Ground-state bootstrap of coupled anharmonic modes

On the whole of ℝ², with ħ = 1, H = ½(p_x² + p_y²) + V and
  V = x² + 0.5y² + 0.5y⁴ − 2xy − 0.5xy².
Bound the ground energy E₀ on both sides.

Bounds, including derived ones, are rounded outwards (lower ones down, upper ones up). Widths, growth factors and percentages come from the printed numbers, and keep two significant digits.

The partial derivatives of V are
  V_x = −0.5y² + 2x − 2y
  V_y = 2y³ − xy − 2x + y
Stationarity, ⟨[H, O]⟩ = 0, gives
  O = xp_x: ⟨p_x²⟩ = −0.5⟨xy²⟩ + 2⟨x²⟩ − 2⟨xy⟩
  O = yp_y: ⟨p_y²⟩ = 2⟨y⁴⟩ − ⟨xy²⟩ − 2⟨xy⟩ + ⟨y²⟩
  O = p_x: −0.5⟨y²⟩ + 2⟨x⟩ − 2⟨y⟩ = 0
  O = p_y: 2⟨y³⟩ − ⟨xy⟩ − 2⟨x⟩ + ⟨y⟩ = 0
So E₀ = ⟨ε⟩, with ε = 1.5y⁴ − 1.25xy² + 2x² − 4xy + y².

Every state has ⟨O†O⟩ ≥ 0, and the ground state also has ⟨O†[H, O]⟩ ≥ 0, as O cannot lower its energy. For O = ∂_x + W, with a polynomial W, these are ⟨P⟩ ≥ 0 and ⟨N⟩ ≥ 0, where
  P = xV_x + W² − W_x, N = ½V_xx − 2WV_x + 0.5|∇W|², and likewise in the other variables.

From below:
  O = ∂_x − 0.2 + x − 0.8y − 0.1y²: P₁ = 0.01y⁴ − 0.7xy² + 0.16y³ + 3x² − 3.6xy + 0.68y² − 0.4x + 0.32y − 0.96
  O = ∂_y − 0.2 − 0.9x + 1.1y + 0.4y²: P₂ = 2.16y⁴ − 1.72xy² + 0.88y³ + 0.81x² − 3.98xy + 2.05y² + 0.36x − 1.24y − 1.06
  ε − 0.5P₁ − 0.5P₂ = 0.415y⁴ − 0.04xy² − 0.52y³ + 0.095x² − 0.21xy − 0.365y² + 0.02x + 0.46y + 1.01
This equals 0.71 + vᵀGv, where the positive pivots of G's Gaussian elimination show that it is a sum of squares:
  v = (y², x, y, 1), G = [0.415, −0.02, −0.26, −0.344; −0.02, 0.095, −0.105, 0.01; −0.26, −0.105, 0.323, 0.23; −0.344, 0.01, 0.23, 0.3], pivots ≈ 0.42, 0.094, 0.013, 0.011
Hence E₀ ≥ 0.71.

Give weight 1 to y and weight 2 to x and each momentum. Both conditions, for all O up to a total weight, and stationarity, for products of two such O, form a semidefinite program in the moments. Its least and greatest ⟨H⟩ bound E₀, and its duals are checked exactly. The width between the bounds is relative to the zero-point energy, E₀ − min V ≈ 1.77.

constraints | free moments | lower | upper | width | seconds
⟨V⟩ with position moments only | 8 | −0.6940 | none | — | 0.01
weight 2, without ⟨O†[H, O]⟩ ≥ 0 | 6 | 0.80 | none | — | 0.01
weight 2 (6 operators) | 7 | 0.80 | 1.34 | 0.31 | 0.03
weight 3 (10 operators) | 15 | 1.063 | 1.149 | 0.049 | 0.05
weight 4 (20 operators) | 24 | 1.07771 | 1.0792 | 8.4×10⁻⁴ | 0.1
weight 5 (30 operators) | 42 | 1.0778924 | 1.077912 | 1.1×10⁻⁵ | 0.4
weight 6 (50 operators) | 55 | 1.07789565 | 1.07789566 | 5.6×10⁻⁹ | 2

Trial states give E₀ ≤ 1.35 (Hartree product) and E₀ ≤ 1.07789566 (44 oscillator states a variable). The bootstrap's upper bound passes the first at weight 2.

With constraints left out at weight 4, each bound's distance from the opposite end of the best interval, [1.07789565, 1.07789566], grows by the factor in brackets:

restriction | lower | upper
momenta appear in no product | 1.056 (×120) | 1.30 (×170)
no O above weight 2 mixes variables | 1.0747 (×17) | 1.112 (×26)
⟨O†O⟩ only without momenta | 0.76 (×1700) | 1.146 (×52)
⟨O†[H, O]⟩ ≥ 0 only to weight 3, stationarity kept | 1.0692 (×47) | 1.148 (×54)
no O of weight 4 acts on y | 1.065 (×69) | 1.129 (×39)

The same constraints bound other means. The further columns are uncertified.

mean of | certified at weight 4 | a loose optimum at weight 2, without ⟨O†[H, O]⟩ ≥ 0 | Hartree product state
x | [0.7721, 0.7817] | 0.58 | 0.92
y | [0.5758, 0.5843] | 0.32 | 0.72
x² | [1.309, 1.321] | 1.55 | 1.19
y² | [0.7848, 0.7904] | 1.01 | 0.77
xy | [0.7914, 0.7994] | 1.01 | 0.66
x⁴ | [4.363, 4.410] | not fixed | 2.87
p_x² | [0.56068, 0.56151] | 0.53 | 0.71

The covariance of x and y is in [0.334, 0.355], so they are correlated. A Gaussian with variances 0.35 and 0.24, centred at (0.89, 0.71), gives E₀ ≤ 1.374, above the best upper bound by 17% of the zero-point energy. The harmonic approximation min V + ½Σω, with min V ≈ −0.694 and ω ≈ 0.86, 3.26, gives 1.366, which is provably too high.